Enclosing the natural occupation numbers of anthranilic acid

Anthranilic acid, C₇H₇NO₂, has the SMILES Nc1ccccc1C(=O)O, whose order numbers its heavy atoms. It is held planar, with these (y, z) in Å: N1 (−2.17, −0.46), C2 (−0.97, 0.18), C3 (−0.93, 1.60), C4 (0.28, 2.28), C5 (1.50, 1.59), C6 (1.48, 0.20), C7 (0.27, −0.52), C8 (0.28, −1.99), O9 (−0.70, −2.72), O10 (1.53, −2.53), H on N1 (−2.18, −1.47), H on N1 (−3.03, 0.06), H on O10 (1.39, −3.49). The other hydrogens lie on the outer bisectors, with C–H = 1.09 Å. Ĥ is the Coulomb Hamiltonian of 8 of its 12 valence π electrons (64 electrons in all are frozen) in 8 orbitals: π₃² π₄² π₅² π₆² of Hartree–Fock (RHF) in 6-31G, and the 4 virtual π combinations closest to the STO-3G space. Its rounded integrals define a finite-basis problem, not the continuum one. Energies are in mEh, with totals counted from E(RHF) = −473.165 Eh. The Fock levels are π₃ −484 (49% on O9), π₄ −450 (40% on N1), π₅ −355 (30% on C7), π₆ −294 (28% on C5), π₇ 155 (25% on C8), π₈ 240 (30% on C2), π₉ 295 (32% on C8) and π₁₀ 461. Percentages are uncertified weights of orbitals on atoms and, below, of vectors in excitations i → a of the RHF determinant (only the largest are listed).

ψ is the lowest of 1764 ¹A′ states (in Cs), and n₁ ≥ … ≥ n₈ are the eigenvalues of its spin-summed one-electron density matrix. Given sharp floors L under its energy and β under the next level, bound them from the energies E and occupations of trial states φ: Ritz vectors in the Hartree–Fock determinant's Krylov spaces. Bounds are rounded outwards. Widths are taken from the printed bounds; other table entries, intermediate steps and diagnostics use unrounded values.

As an exception, sums of occupations come from their rounded bounds. The margin (±) from Weyl's inequality is rounded up.

The second ¹A′ level (67% π₆ → π₇), rounded down, is β = 166. A verified Cholesky factorization of Ĥ − β plus a rank-one term proves that only ψ lies below it (this step needs the whole matrix, and is not timed below). A converged Temple bound gives L ≈ −59.5832. By Eckart, the angle between φ and ψ has sin²θ ≤ (E − L)/(β − L). Half of any orbital's occupation is a probability, sin²α, and no measurement separates two states by more than their angle, so α moves by at most θ. By min–max this holds for each n_k.

Krylov 4 lies 0.60736 above L, so θ ≤ arcsin √(0.60736/225.583) ≈ 0.05192. Its n₅ = 0.0613 has α = 0.1759, so ψ's lies between 2 sin²(0.1759 − θ) and 2 sin²(0.1759 + θ), in [0.030, 0.103]. Its n₄ = 1.9397 has α = 1.3962, so ψ's lies between 2 sin²(1.3962 − θ) and 2 sin²(1.3962 + θ), in [1.899, 1.971]. Weyl's inequality with the trace distance gives only n₅ = 0.0613 ± 0.104, which does not even prove it positive. The last column divides by the uncertified true n₅ = 0.0647.
φ | dimension | ms to find φ | E − L | θ ≤ | true θ (uncertified) | n₄ of φ | of ψ | n₅ of φ | of ψ | width/n₅
RHF | 1 | <0.1 | 59.6 | 0.540 | 0.28 | 2 | [1.471, 2] | 0 | [0, 0.529] | 8.2
Krylov 2 | 2 | 4 | 8.15 | 0.192 | 0.11 | 1.9638 | [1.794, 2] | 0.0340 | [0, 0.201] | 3.1
Krylov 4 | 4 | 6 | 0.607 | 0.0520 | 0.034 | 1.9397 | [1.899, 1.971] | 0.0613 | [0.030, 0.103] | 1.1
Krylov 6 | 6 | 9 | 0.0800 | 0.0189 | 0.014 | 1.9358 | [1.921, 1.949] | 0.0652 | [0.052, 0.080] | 0.43
Krylov 8 | 8 | 11 | 0.0113 | 0.00709 | 0.0046 | 1.9359 | [1.930, 1.941] | 0.0649 | [0.059, 0.071] | 0.19
Krylov 12 | 12 | 16 | 0.000165 | 0.000856 | 0.00060 | 1.9363 | [1.9356, 1.9369] | 0.0647 | [0.0640, 0.0653] | 0.020

With Krylov 12's θ ≤ 0.000856:
occupation | φ's natural orbital | in φ | α | in ψ
n₁ | 75% π₄ | 1.98708 | 1.49034 | [1.98680, 1.98736]
n₂ | 90% π₃ | 1.97417 | 1.45691 | [1.97378, 1.97456]
n₃ | 46% π₅ | 1.94538 | 1.40477 | [1.9448, 1.9460]
n₄ | 53% π₅ | 1.93627 | 1.39132 | [1.9356, 1.9369]
n₅ | 53% π₇ | 0.06469 | 0.18083 | [0.0640, 0.0653]
n₆ | 55% π₈ | 0.05308 | 0.16364 | [0.0525, 0.0537]
n₇ | 71% π₉ | 0.02494 | 0.11191 | [0.02456, 0.02533]
n₈ | 96% π₁₀ | 0.01439 | 0.08491 | [0.01409, 0.01468]

The weak occupations, from n₅ on, add up to [0.1551, 0.1591], while 8 less the others gives [0.1551, 0.1591]. Between 0.02 and 1.98, a common rule for choosing active orbitals, lie n₂ to n₇, and provably no others. Lowering L by 0.1 would widen n₅ to [0.050, 0.081], by 1 to [0.026, 0.120] and by 10 to [0, 0.287].